Bosons with pair hopping on the kagome lattice at filling 1

Each site of the infinite kagome lattice (corner-sharing triangles) holds any number of bosons, n = b†b. A site has 4 neighbours.
H = −Σ_⟨ij⟩ K_ij + Σ u_i, with K_ij = b_i†b_j + 0.2b_i†²b_j² + h.c. and u = 3n(n − 1).
Bound e, the lowest energy per site at mean density ⟨n⟩ = 1.

Bounds and percentage ranges are rounded outwards (lower ends down, upper ends up). Gaps and other percentages come from the printed numbers.

Anderson's bound writes H as a sum of overlapping cluster Hamiltonians h, each at least its lowest level. Single bonds need no chemical potential here. Each h conserves N = Σ n, so small N can be diagonalized (levels at or near the minimum are rounded down, to certified floors). For the tail of large N, h is bounded by a sum of one-site floors, since K_ij ≤ κ_i + κ_j with κ = 0.8n + 0.2n².
A bond has h = −K₁₂ + ¼(u₁ + u₂). On |1, 1⟩, |2, 0⟩ (symmetrized) it is [0, −2; −2, 1.1]. For N = 0…4 the lowest levels are 0, −1, −1.5243, −1.483, −0.894. For whole n the floor is 0.55n² − 1.55n ≥ n − 2.9 on each end, so h ≥ N − 5.8, which is at least −0.8 from N = 5 on. So e ≥ 2 × (−1.5243) ≥ −3.049.

For the star of bonds around a site, let h be 0.57u + 0.14n at the centre, plus the mean of 0.43u + 0.75n − 2K over its 4 neighbours. For N = 0…10 the lowest levels are 0, −0.837, −1.279, −1.551, −1.687, −1.6908, −1.561, −1.298, −0.904, −0.378, 0.277. For whole n the floor is 1.31n² − 3.17n ≥ 0.6n − 2.46 on the centre and 0.2225n² − 0.535n ≥ 0.6n − 1.4025 on each of 4 tips, so h ≥ 0.6N − 8.07, which is at least −1.47 from N = 11 on. The stars add up to H with u replaced by u + 0.89n, so e ≥ −0.89 − 1.6908 ≥ −2.581.

Trial states bound e from above. The best Gutzwiller product of one-site states that was found has probabilities P(0), P(1), … ≈ 0.262, 0.513, 0.192, 0.030, 0.003, <0.001, … with |⟨b⟩| = 0.96. From its unrounded amplitudes, on-site energy 1.8133 and hopping −4.1168 give e ≤ −2.303. Products of clusters of 2 sites, holding 1/4 of the bonds, give −2.317. Those of 3 sites, holding 1/2 of the bonds, give −2.338.

In the table, a cluster's bonds first have equal weights within a class, each with its share of its ends. Then each u, n and bond gets its own weight. The chemical potential is optimized for every entry. Sectors up to the listed N are certified one by one, on symmetric states, which hold the lowest level by Perron–Frobenius. A double star is a bond and every bond that touches it. A star's rim is the bonds among its tips. 'With all neighbours' adds every adjacent site, and all bonds among them. Gaps from the reweighted bounds to −2.338 are relative to T = 4.10, the size of the hopping energy in the cluster product.
clusters | sites | N ≤ | states in the largest sector | e ≥ (equal) | e ≥ (reweighted) | gap | seconds
bonds | 2 | 24 | 13 | −3.049 | −3.049 | 17% | 0.1
triangles | 3 | 8 | 10 | −2.781 | −2.781 | 11% | 0.05
stars | 5 | 13 | 194 | −2.587 | −2.581 | 5.9% | 0.3
stars with their rims | 5 | 13 | 386 | −2.607 | −2.581 | 5.9% | 0.6
double stars | 7 | 17 | 16597 | −2.528 | −2.516 | 4.3% | 11
bonds with all neighbours | 7 | 17 | 16597 | −2.551 | −2.516 | 4.3% | 8

Once averaged over the lattice's symmetries, a state has the same ⟨n⟩, ⟨u⟩ and ⟨K⟩ throughout each class, and reweighting exploits that. The optimum of the equally weighted double stars has these uncertified averages:
part | averages | its best share of the class's u or K
α: 2 sites of degree 4 | ⟨n⟩ = 1.00, ⟨u⟩ = 1.64 | 0.68
β: 1 site of degree 2 | ⟨n⟩ = 1.00, ⟨u⟩ = 1.59 | 0.12
γ: 4 sites of degree 1 | ⟨n⟩ = 1.00, ⟨u⟩ = 1.49 | 0.20
1 bond α–α | ⟨K⟩ = 2.03 | 0.27
2 bonds α–β | ⟨K⟩ = 2.07 | 0.24
4 bonds α–γ | ⟨K⟩ = 2.06 | 0.49
After reweighting, ⟨u⟩ = 1.61 on sites and ⟨K⟩ = 2.06 on bonds. Leaving the weights of n, of u or of the bonds unoptimized gives −2.517, −2.527 or −2.524. With all weights free, also making equivalent sites agree on every P(n) up to n = 4 adds nothing visible. At the reweighted optimum (−2.516) the 7-site cluster has N = 7, and P(n) ≈ 0.242, 0.542, 0.192, 0.023, 0.001, <0.001, … on a site of degree 4, against 0.257, 0.521, 0.192, 0.028, 0.002, <0.001, … in the cluster product. Thus −2.516 ≤ e ≤ −2.338, and the Gutzwiller bound is too high by 0.85% to 5.2% of T.

With the hopping scaled by s, using reweighted stars with their rims:
s | e ≥ | Gutzwiller e ≤ | its largest |⟨b⟩|
1/4 | −0.131 | 0.000 | 0
1/2 | −0.697 | −0.460 | 0.84
3/4 | −1.579 | −1.314 | 0.93
5/4 | −3.639 | −3.360 | 0.98
As e is concave in s, the true hopping energy at s = 1 is at least (−3.639 + 2.338)/0.25 = −5.204 and at most (−2.338 + 0.697)/0.5 = −3.282.